Three qubits on a chain with antisymmetric exchange, and two modes with rotating-wave and anisotropic coupling

With Pauli matrices X, Y, Z and untruncated oscillators a and b, in units of a's quantum,
H = 0.5(Z₁ + Z₂ + Z₃) + 0.5(X₁Z₂ − Z₁X₂ + X₂Z₃ − Z₂X₃) + a†a + 2b†b + [(0.4(X₁ + X₂ + X₃) − 0.4i(Y₁ + Y₂ + Y₃))a† + h.c.] + [(0.5(X₁ − X₃) + 0.25i(Y₁ − Y₃))b† + h.c.].
Bound the ground energy E from below, by sums of squares and by constraints on the ground state's moments.

Bounds are rounded outwards (lower ones down, upper ones up). Gaps and percentages come from the printed numbers.

H is real. A Ritz state with up to 8 quanta gives E ≤ −2.51400062, which is S ≈ 0.482 below the uncoupled level at −2.032. Dropping the squares A†A with A = 0.4(X₁ + X₂ + X₃) − 0.4i(Y₁ + Y₂ + Y₃) + a and 2A†A with A = 0.25(X₁ − X₃) + 0.125i(Y₁ − Y₃) + b leaves −1.2725 + 0.305(Z₁ + Z₃) + 0.18Z₂ − 0.32(X₁X₂ + Y₁Y₂ + X₂X₃ + Y₂Y₃) + 0.5(X₁Z₂ − Z₁X₂ + X₂Z₃ − Z₂X₃) − 0.07X₁X₃ − 0.2575Y₁Y₃, so E ≥ −2.7100, a gap of 0.41 S.

Any other squares A†A may be dropped too, if what remains acts on the qubits alone. Letting A combine a, a†, b, b† and qubit operators of the same symmetry gives −2.5625, closing 75% of that gap. Further terms in A, the best pair first, with the runners-up in brackets:
X₂a and X₂a†: −2.5406, 86% closed (in their place, the pair with X₂b would reach about −2.5406 and that with Z₁b −2.5410).
Z₁b and Z₁b†: −2.5308, 91% closed (in their place, the pair with Z₃b would reach about −2.5308 and that with iY₂a −2.5316).
Z₃b and Z₃b†: −2.5217, 96% closed (in their place, the pair with X₂Z₃b would reach about −2.5230 and that with Z₁Z₃a −2.5231).
iY₂a and iY₂a†: −2.5171, 98% closed (in their place, the pair with iZ₁Y₂a would reach about −2.5189 and that with iY₂Z₃a −2.5189).
X₁Z₂b and X₁Z₂b†: −2.5164, 99% closed (in their place, the pair with Z₂X₃b would reach about −2.5164 and that with X₁X₃b −2.5165).

Allowing every A that is linear in the oscillators is the same as minimizing ⟨H⟩ over moments of degree 2 with all ⟨A†A⟩ ≥ 0, and gives −2.514017. An eigenstate also has ⟨[H, O]⟩ = 0.
A ground state has ⟨O†[H, O]⟩ ≥ 0 as well, since O cannot lower its energy. The cases that limit the fourth moments are
O = a²: ⟨0.8(X₁a†²a + X₂a†²a + X₃a†²a) − 0.8i(Y₁a†²a + Y₂a†²a + Y₃a†²a) + 2a†²a²⟩ ≤ 0.
O = ab: ⟨0.5(X₁a†b†a − X₃a†b†a) + 0.25i(Y₁a†b†a − Y₃a†b†a) + 0.4(X₁a†b†b + X₂a†b†b + X₃a†b†b) − 0.4i(Y₁a†b†b + Y₂a†b†b + Y₃a†b†b) + 3a†b†ab⟩ ≤ 0.
O = b²: ⟨X₁b†²b − X₃b†²b + 0.5i(Y₁b†²b − Y₃b†²b) + 4b†²b²⟩ ≤ 0.

In the table O runs over the products whose commutator fits the degree, and ⟨Oᵢ†[H, Oⱼ]⟩ is a positive matrix.
constraints | moments | lower bound | gap/S | time
degree 2: squares | 491 | −2.514017 | 3.4e-5 | 0.3 s
and [H, O] | 491 | −2.5140072 | 1.4e-5 | 0.4 s
and O†[H, O] | 491 | −2.5140072 | 1.4e-5 | 1 s
degree 4: squares alone | 2263 | −2.514017 | 3.4e-5 | 10 s
and O†[H, O] for O = a², ab, b² | 2263 | −2.5140027 | 4.3e-6 | 10 s
and [H, O] | 2263 | −2.51400133 | 1.5e-6 | 30 s
and O†[H, O] | 2263 | −2.51400071* | 1.9e-7 | 300 s
*Proved, but the solver was too inaccurate to tell whether these constraints give more.
Squares of degree 4 alone gain nothing, as their quartic terms cannot cancel. The solver's residuals are bounded with the ground state's ‖aᵏψ‖ ≤ 2.4ᵏ and ‖bᵏψ‖ ≤ 0.75ᵏ, which follow from taking those powers for O. Maximizing ⟨H⟩ under the last row's constraints gives E ≤ −2.5140000 with no trial state.

With ⟨H⟩ held below the Ritz bound, the sixth row encloses these moments of the equal mixture of ground states:
moment | first row's optimum (uncertified) | proved
⟨Z₁⟩ | −0.465 | [−0.4647, −0.4646]
⟨Z₂⟩ | −0.831 | [−0.8307, −0.8306]
⟨Z₃⟩ | −0.465 | [−0.4647, −0.4646]
⟨X₁Z₂⟩ | −0.747 | [−0.7469, −0.7467]
⟨Z₁X₂⟩ | 0.290 | [0.2894, 0.2896]
⟨X₂Z₃⟩ | −0.290 | [−0.2896, −0.2894]
⟨Z₂X₃⟩ | 0.747 | [0.7467, 0.7469]
⟨X₁a⟩ | −0.061 | [−0.0610, −0.0608]
⟨iY₁a⟩ | 0.002 | [0.0020, 0.0021]